The monomer–dimer gas on a two-dimensional net with coordination 2, 5 and 6

The infinite net has sites A, B, C and D in each cell (r₁,r₂). The bonds are A–A(0,1), A–B(−1,0), A–D, A–D(0,−1), B–B(0,1), B–C, B–D, C–D, D–D(0,1) and their translates, where a bare letter means cell 0. Dimers cover bonds, no two sharing a site, with activity z = 1. Bound the pressure p = lim (ln Z)/N per site.

Bounds are rounded outwards (lower ones down, upper ones up). Gaps and percentages come from the printed numbers.

By Heilmann–Lieb the matching polynomial's roots are real, with squares x ≤ 4(6 − 1) = 20. So p is the mean of g(x) = ½ ln(1 + x), whose derivatives alternate in sign. By Godsil, ⟨xᵏ⟩ counts closed walks of length 2k on the tree of self-avoiding paths.

From A, the paths of 1, 2, … steps number 5, 22, 82, 278, 948, and the closed walks of 2, 4, … steps 5, 5² + 3×4 + 2×5 = 47, 5³ + 2×5×22 + 3×4² + 2×5² + 82 = 525, then 6341 and 80049.
From B, the paths of 1, 2, … steps number 5, 18, 68, 250, 870, and the closed walks of 2, 4, … steps 5, 5² + 3×4 + 1 + 5 = 43, 5³ + 2×5×18 + 3×4² + 1² + 5² + 68 = 447, then 5139 and 62795.
From C, the paths of 1, 2, … steps number 2, 9, 37, 140, 492, and the closed walks of 2, 4, … steps 2, 2² + 4 + 5 = 13, 2³ + 2×2×9 + 4² + 5² + 37 = 122, then 1339 and 15942.
From D, the paths of 1, 2, … steps number 6, 23, 79, 276, 956, and the closed walks of 2, 4, … steps 6, 6² + 3×4 + 1 + 2×5 = 59, 6³ + 2×6×23 + 3×4² + 1² + 2×5² + 79 = 670, then 8151 and 103222.
With three rings of 3 bonds per cell, the mean first departs from that on the tree of all non-reversing paths at k = 3: 891/2 − 6×3/4 = 441.

For k = 0, 1, …, the moments mₖ = ⟨xᵏ⟩ begin 1, 9/2, 81/2, 441, 10485/2, 65502, 844818, 22275241/2. The means of (20 − x)xᵏ begin 31/2, 99/2, 369, 7155/2, 39348, 465222.

A Gauss, Radau or Lobatto rule replaces the spectrum by a few weighted nodes with the same moments up to order K, fixing none, one or both ends of x's range as nodes. The others are the roots of a polynomial that is orthogonal under the weight which vanishes at those ends. The rule integrates a Hermite interpolant of g, whose remainder has one sign, so rules with a node at 0 give lower bounds and the others upper bounds.
K = 1: Lobatto gives (31/40) g(0) + (9/40) g(20), so p ≥ 0.342.
   Gauss gives g(9/2), so p ≤ 0.853.
K = 2: Radau gives (1/2) g(0) + (1/2) g(9), so p ≥ 0.575.
   Radau gives (961/1042) g(99/31) + (81/1042) g(20) ≈ 0.6611 + 0.1183, so p ≤ 0.780.
K = 3: Lobatto gives 0.4430 g(0) + 0.5293 g(82/11) + (51/1840) g(20) ≈ 0 + 0.565 + 0.042, so p ≥ 0.607.
   Gauss, from the roots of 9x² − 115x + 153, gives 0.69352 g(1.5085) + 0.3065 g(11.27) ≈ 0.3189 + 0.3842, so p ≤ 0.704.
K = 4: Radau, from the roots of 17x² − 283x + 881, gives (296/881) g(0) + 0.4549 g(4.145) + 0.2091 g(12.50) ≈ 0 + 0.3726 + 0.2721, so p ≥ 0.644.
   Radau, from the roots of 1453x² − 16527x + 18189, gives 0.6443 g(1.235) + 0.3458 g(10.14) + 0.009909 g(20) ≈ 0.259 + 0.417 + 0.015, so p ≤ 0.691.
K = 5: Lobatto, from the roots of 2021x² − 30994x + 84983, gives 0.3111 g(0) + 0.4434 g(3.576) + 0.2421 g(11.76) + 0.003369 g(20) ≈ 0 + 0.337 + 0.308 + 0.005, so p ≥ 0.650.
   Gauss, from the roots of 592x³ − 12023x² + 58381x − 36855, gives 0.5210 g(0.7399) + 0.3235 g(6.378) + 0.1555 g(13.19) ≈ 0.1443 + 0.3233 + 0.2062, so p ≤ 0.674.
K = 6: Radau, from the roots of 2457x³ − 59131x² + 395978x − 631369, gives 0.2546 g(0) + 0.3835 g(2.322) + 0.2402 g(8.128) + 0.1217 g(13.62) ≈ 0 + 0.230 + 0.266 + 0.163, so p ≥ 0.659.
   Radau, from the roots of 634539x³ − 12097909x² + 53601414x − 29626119, gives 0.4920 g(0.6428) + 0.3261 g(5.716) + 0.18078 g(12.707) + 0.001131 g(20) ≈ 0.1221 + 0.3105 + 0.2366 + 0.0017, so p ≤ 0.671.

Gaps are relative to the last row's midpoint, p ≈ 0.664, and some odd K are skipped.
K | p ≥ | p ≤ | gap/p
6 | 0.659 | 0.671 | 1.8%
7 | 0.6604 | 0.6668 | 0.96%
8 | 0.6626 | 0.6661 | 0.53%
10 | 0.66367 | 0.66468 | 0.15%
12 | 0.66397 | 0.66428 | 0.047%
These rules and 12 exact moments took 1 s. The Mayer series begins 9/4 − 81/8 + 147/2 − 10485/16 ≈ −589.7, with growing terms. Over a range of z, K = 8 gives:
z | p ≥ | p ≤
1/4 | 0.311333 | 0.311376
1/2 | 0.46853 | 0.46906
1 | 0.6626 | 0.6661
2 | 0.887 | 0.901
4 | 1.132 | 1.169
10 | 1.477 | 1.567

The covered share of the sites is ρ = ⟨zx/(1 + zx)⟩. Its derivatives in x alternate too, and the rules without the top node are Padé approximants. These are the first few.
ρ ≤ 9z/(2 + 9z) ≤ 0.8182
ρ ≥ 9z/(2 + 18z) = 0.4500
ρ ≤ (81z + 306z²)/(18 + 230z + 306z²) ≤ 0.6986
ρ ≥ (153z + 1170z²)/(34 + 566z + 1762z²) ≥ 0.5601
ρ ≤ (5328z + 60255z² + 73710z³)/(1184 + 24046z + 116762z² + 73710z³) ≤ 0.6458
K = 12 gives 0.6137 ≤ ρ ≤ 0.6158. The Bethe approximation, which ignores rings, gives p ≈ 0.6671, and that lies 0.42% of p above the upper bound.